The Hartree–Fock weight in acrolein, from energy moments

Acrolein, C₃H₄O, is the planar all-trans zigzag CH₂–CH–CH–O, numbered 1 to 4 in that order. Its chain bonds lie in the yz plane at ±30° to +y, with the even atoms towards +z, and all its angles are 120°. It has C1–C2 = 1.34, C2–C3 = 1.48, C3–O4 = 1.22 and C–H = 1.09 Å. Ĥ is the Coulomb Hamiltonian of 4 π electrons (26 more are frozen) in 4 orbitals: π₁² π₂² of Hartree–Fock (RHF) in cc-pVDZ, and the 2 virtual π combinations closest to the STO-3G space. Its rounded integrals define a finite-basis problem, not the continuum one. Energies are in mEh, with totals counted from E(RHF) = −190.776 Eh. The Fock levels are π₁ −534 (50% on O4), π₂ −393 (43% on C1), π₃ 175 (34% on C1) and π₄ 351 (37% on C2). Percentages are uncertified weights of orbitals on atoms and, below, of vectors in excitations i → a of the RHF determinant (only the largest are listed).

ψ is the lowest of 20 ¹A′ states (in Cs), with energy E₀. Bound w = |⟨Φ|ψ⟩|², for the RHF determinant Φ, from its Lanczos coefficients a_k (diagonal) and b_k, which encode its energy moments, and a sharp floor under the second level. Bounds are rounded outwards. Widths are taken from the printed bounds; other table entries, intermediate steps and diagnostics use unrounded values.

As exceptions, (V/D)², the share of the variance and the share of the slack come from the printed numbers.

The second ¹A′ level (21% π₁ → π₃), rounded down, is β = 319. A verified Cholesky factorization of Ĥ − β plus a rank-one term proves that only ψ lies below it (this step needs the whole matrix, and is not timed below). So w is Φ's whole weight below 319. These are the heaviest excitations in ψ, each with the norm V and mean energy D of its part of ĤΦ, and the first-order weight (V/D)² (all uncertified):
excitation | coupling V | energy D | (V/D)² | weight in ψ
π₂² → π₃² | 84 | 696 | 0.015 | 0.017
π₁ π₂ → π₃ π₄ | 90 | 1060 | 0.0072 | 0.012
π₁² → π₃² | 92 | 970 | 0.0090 | 0.010
π₁² → π₃ π₄ | 81 | 1290 | 0.0039 | 0.0082
π₂² → π₃ π₄ | 57 | 970 | 0.0035 | 0.0082

Their V² make up 77% of the variance, b₁² = 207.82². With a₁ = 0, Cantelli's inequality gives w ≥ 319²/(319² + 207.82²) ≈ 0.702. Next, a₂ = 814.52, so the Ritz values are 407.26 ∓ √(407.26² + 207.82²) = −49.96 and 864.48. As E₀ is below the first, averaging (Ĥ − 864.48)² in Φ gives w ≤ (207.82² + 864.48²)/914.44² ≈ 0.946 (Gauss). For the other side, the pivots of the Lanczos matrix minus β start from d₁ = −319, with d₂ = 814.52 − 319 + 207.82²/319 = 630.9. Closing the chain with a* = β + b₂²/d₂ = 319 + 289.87²/630.9 = 452.2 makes β an eigenvalue, with the levels −60.7, 319 and 1008.4 (Gauss–Radau) and the lowest eigenvector (1, −0.2921, 0.1651). No spectrum with these moments has less weight below β (Chebyshev–Markov–Stieltjes), so w ≥ 1/(1 + 0.2921² + 0.1651²) ≈ 0.898.

Repeating this for 6 steps (0.4 ms to find a_k and b_k), the lowest levels also enclose E₀ (Lehmann, Ritz). The last column uses the uncertified w = 0.92947:
k | a_k | b_k | d_k | a* | E₀ ≥ | E₀ ≤ | w ≥ | w ≤ | width/(1 − w)
1 | 0 | 208 | −319 | 184 | −135.4 | 0 | 0.702 | 1 | 4.2
2 | 815 | 290 | 631 | 452 | −60.8 | −49.9 | 0.898 | 0.946 | 0.68
3 | 1252 | 479 | 800 | 606 | −55.3 | −53.7 | 0.9255 | 0.9345 | 0.13
4 | 1028 | 366 | 422 | 635 | −54.74 | −54.51 | 0.9288 | 0.9306 | 0.026
5 | 1108 | 484 | 473 | 815 | −54.675 | −54.632 | 0.92933 | 0.92976 | 0.0061
6 | 1237 | 462 | 422 | 824 | −54.6649 | −54.6573 | 0.929430 | 0.929522 | 0.0013

At k = 3, 44% of the slack is in the lower bound, whose spectrum puts 0.022 at 319. The true second level has 0.00040, and the heaviest excited levels have 0.021 at 611 (43% π₂² → π₃²), 0.015 at 846 (37% π₂² → π₄²) and 0.011 at 888 (46% π₁² → π₃²), uncertified. Lowering β to 132 or 20 would leave w ≥ 0.907 or 0.816. Knowing E₀ = −54.66 would give Eckart's w ≥ 319/373.66 ≈ 0.853, and Gordon's w ≤ 1/(1 + (54.66/207.82)²) ≈ 0.936, and then [0.9242, 0.9309] at k = 2, [0.92880, 0.92968] at k = 3 and [0.92938, 0.92951] at k = 4.

Varying C2–C3, with new orbitals each time:
C2–C3 | b₁ | a₂ | b₂ | β | w ≥ (Cantelli) | w at k = 2 | w later | heaviest excitation
1.30 Å | 205 | 836 | 328 | 296 | 0.676 | [0.889, 0.949] | [0.9257, 0.9294] at k = 4 | 2.9% π₂² → π₃²
1.48 Å | 208 | 815 | 290 | 319 | 0.702 | [0.898, 0.946] | [0.9288, 0.9306] at k = 4 | 1.7% π₂² → π₃²
1.60 Å | 209 | 806 | 275 | 335 | 0.719 | [0.902, 0.944] | [0.9293, 0.9306] at k = 4 | 1.3% π₁² → π₃²
1.80 Å | 211 | 797 | 261 | 359 | 0.743 | [0.907, 0.942] | [0.92939, 0.93013] at k = 4 | 1.7% π₁² → π₃²